Temple and Schur bounds for V₅ as a 5-site fragment of the honeycomb lattice

Sites 1, 2, 3, 5 are V⁴⁺ (s = 1/2); site 4 is V³⁺ (s = 1). H = Σ J Sᵢ·Sⱼ over 4 bonds (model values, cm⁻¹):
J = 220 on 3–5
J = 200 on 1–3
J = 44 on 3–4
J = 35 on 2–4
Bound E(S), the lowest energy of total spin S, and find the ground state's spin.

Bounds are rounded outwards (lower ones down, upper ones up), and the squared elements w and the terms of Schur's sum are rounded up. Errors and differences come from the printed numbers.

With S(…) summing spins, H is H₀ = 200 S(1,5)·S₃ + 35 S₂·S₄ plus V = 44 S₃·S₄ + 20 S₃·S₅. If S(1,5), S(1,3,5) and S(2,4) have spins a, b and c, H₀ has Kambe's levels ε = −100 a(a+1) + 100 b(b+1) + 17.5 c(c+1) − 123.125. Piece by piece,
  20 S₃·S(4,5) ≥ −20×(1/2)×(3/2 + 1) = −25
  24 S₃·S₄ ≥ −24×(1/2)×(1 + 1) = −24
Pairs in several pieces get their full J: 24 + 20 = 44 on 3–4. So V ≥ −25 − 24 = −49.

By Weyl, a sector's nth level is at least its nth ε − 49; ρ is this bound for n = 2. Its first Kambe state has ⟨H⟩ = η ≥ E, where each bond of V adds J × projection factors × the dot product of the groups it joins. V's squared elements w to other states follow from 6j symbols, and only nonzero ones are listed. Temple gives E ≥ η − Σw/(ρ − η) if η < ρ. The Schur complement gives E ≥ L if L < ρ and Σ w/(ε − 49 − L) ≤ η − L.

S = 1, 6 multiplets: (a, b, c) = (1, 1/2, 1/2) at ε = −235, (1, 1/2, 3/2) at −182.5, (0, 1/2, 1/2) at −35, (0, 1/2, 3/2) at 17.5, …
  η = −235 + 44×(−1/3)×(4/3)×(1/4) + 20×(1/2)×(−1) = −2249/9, between −249.8889 and −249.8888, and ρ = −231.5.
  To (1, 1/2, 3/2) at −182.5: w = 44²×2/81 < 47.803
  To (0, 1/2, 1/2) at −35: w = 20²×3/16 = 75
  To (1, 3/2, 1/2) at 65: w = 44²×32/81 < 764.84
  To (1, 3/2, 3/2) at 117.5: w = 44²×10/81 < 239.02
  Temple: E ≥ −249.8889 − 1126.663/18.3888 ≥ −311.16, worse than Weyl's −284.
  Schur: L = −255.84 works, as 47.803/24.34 + 75/171.84 + 764.84/271.84 + 239.02/324.34 ≤ 1.964 + 0.4365 + 2.8136 + 0.737 = 5.9511 ≤ 5.9511.

S = 0, 3 multiplets: (a, b, c) = (1, 1/2, 1/2) at ε = −235, (0, 1/2, 1/2) at −35, (1, 3/2, 3/2) at 117.5.
  η = −235 + 44×(−1/3)×(4/3)×(−3/4) + 20×(1/2)×(−1) = −691/3, between −230.3334 and −230.3333, and ρ = −84.
  To (0, 1/2, 1/2) at −35: w = 20²×3/16 = 75
  To (1, 3/2, 3/2) at 117.5: w = 44²×2/9 < 430.23
  Temple: E ≥ −230.3334 − 505.23/146.3333 ≥ −233.79.
  Schur: L = −232.27 works, as 75/148.27 + 430.23/300.77 ≤ 0.5059 + 1.4305 = 1.9364 ≤ 1.9366.

S = 2, 4 multiplets: (a, b, c) = (1, 1/2, 3/2) at ε = −182.5, (0, 1/2, 3/2) at 17.5, (1, 3/2, 1/2) at 65, (1, 3/2, 3/2) at 117.5.
  η = −182.5 + 44×(−1/3)×(2/3)×(3/4) + 20×(1/2)×(−1) = −1199/6, between −199.834 and −199.833, and ρ = −31.5.
  To (0, 1/2, 3/2) at 17.5: w = 20²×3/16 = 75
  To (1, 3/2, 1/2) at 65: w = 44²×1/9 < 215.2
  To (1, 3/2, 3/2) at 117.5: w = 44²×4/9 < 860.5
  Temple: E ≥ −199.834 − 1150.7/168.333 ≥ −206.67.
  Schur: L = −204.4 works, as 75/172.9 + 215.2/220.4 + 860.5/272.9 ≤ 0.434 + 0.977 + 3.154 = 4.565 ≤ 4.566.

Diagonalization certifies −254.112 ≤ E(1) ≤ −254.111. Errors from that upper end, relative to η − E ≈ −249.8888 + 254.111 = 4.2222, with Schur and Ritz keeping the lowest Kambe states exactly:
  Weyl: ≥ −284 (708%)
  Temple: ≥ −311.16 (1351%)
  1 state: ≥ −255.84 (41%), ≤ −249.8888 (100%)
  2 states: ≥ −254.67 (13%), ≤ −250.56 (84%)
  3 states: ≥ −254.55 (10%), ≤ −250.89 (76%)
  5 states: ≥ −254.178 (1.6%), ≤ −253.34 (18%)
Second-order perturbation theory, −249.8888 − 47.803/52.5 − 75/200 − 764.84/300 − 239.02/352.5 ≈ −254.40, is too low by 6.8% of η − E.

For other spins Weyl gives E(3) ≥ 68.5 from (1, 3/2, 3/2). So S = 1 is lowest, by between −232.27 + 254.111 = 21.841 and −230.3333 + 254.112 = 23.7787 cm⁻¹.